Three qubits on a triangle with ZZ coupling, and one mode with transverse coupling

With Pauli matrices X, Y, Z and an untruncated oscillator a, in units of a's quantum,
H = 0.5(Z₁ + Z₂) + Z₃ + 0.25(Z₁Z₂ + Z₁Z₃ + Z₂Z₃) + a†a + (0.2(X₁ + X₃) − 0.4X₂)(a + a†).
Bound the ground energy E from below, by sums of squares and by constraints on the ground state's moments.

Bounds are rounded outwards (lower ones down, upper ones up). Gaps and percentages come from the printed numbers.

H is real and commutes with Z₁Z₂Z₃(−1)^(a†a). A Ritz state with up to 8 quanta gives E ≤ −1.57870455, which is S ≈ 0.329 below the uncoupled level at −1.250. Dropping the square A†A with A = 0.2(X₁ + X₃) − 0.4X₂ + a leaves −0.24 + 0.5(Z₁ + Z₂) + Z₃ + 0.16(X₁X₂ + X₂X₃) + 0.25(Z₁Z₂ + Z₁Z₃ + Z₂Z₃) − 0.08X₁X₃, so E ≥ −1.6832, a gap of 0.32 S.

Any other squares A†A may be dropped too, if what remains acts on the qubits alone. Letting A combine a, a† and qubit operators of the same symmetry gives −1.5897, closing 89% of that gap. Further terms in A, the best pair first, with the runners-up in brackets:
Z₁Z₂a and Z₁Z₂a†: −1.5803, 98% closed (in their place, the pair with Y₁Y₂a would reach about −1.5803 and that with Y₁Y₂Z₃a −1.5804).
X₂X₃a and X₂X₃a†: −1.57957, 99% closed (in their place, the pair with iZ₁Y₂X₃a would reach about −1.57957 and that with X₁X₃a −1.57961).
iX₂Y₃a and iX₂Y₃a†: −1.57892, 99.8% closed (in their place, the pair with Z₃a would reach about −1.57908 and that with iX₁Y₃a −1.57911).

Allowing every A that is linear in the oscillator is the same as minimizing ⟨H⟩ over moments of degree 2 with all ⟨A†A⟩ ≥ 0, and gives −1.57870458. An eigenstate also has ⟨[H, O]⟩ = 0.
A ground state has ⟨O†[H, O]⟩ ≥ 0 as well, since O cannot lower its energy. One case limits the fourth moment:
O = a²: ⟨0.4(X₁a†²a + X₃a†²a) − 0.8X₂a†²a + 2a†²a²⟩ ≤ 0.

With O running over the products whose commutator fits the degree, and ⟨Oᵢ†[H, Oⱼ]⟩ a positive matrix, these constraints leave the bound at −1.57870458, a gap of 9.1e-8 S, both at degree 2 (103 moments, 0.2 s) and at degree 4 (251 moments, 3 s). The solver's residuals are bounded with the ground state's ‖aᵏψ‖ ≤ 0.8ᵏ, which follows from taking those powers for O. Maximizing ⟨H⟩ under all the constraints gives E ≤ −1.578693 with no trial state.

With ⟨H⟩ held below the Ritz bound, the squares and commutators of degree 4, with the limits on fourth moments, enclose these moments of the equal mixture of ground states:
moment | optimum with squares of degree 2 (uncertified) | proved
⟨Z₁⟩ | −0.307 | [−0.3070, −0.3069]
⟨Z₂⟩ | 0.035 | [0.0346, 0.0347]
⟨Z₃⟩ | −0.950 | [−0.9498, −0.9497]
⟨Z₁Z₂⟩ | −0.551 | [−0.5513, −0.5512]
⟨Z₁Z₃⟩ | 0.277 | [0.2765, 0.2766]
⟨Z₂Z₃⟩ | −0.054 | [−0.0538, −0.0536]
⟨X₁a⟩ | −0.519 | [−0.5187, −0.5186]
⟨X₂a⟩ | 0.558 | [0.5581, 0.5582]
⟨X₃a⟩ | −0.224 | [−0.2237, −0.2236]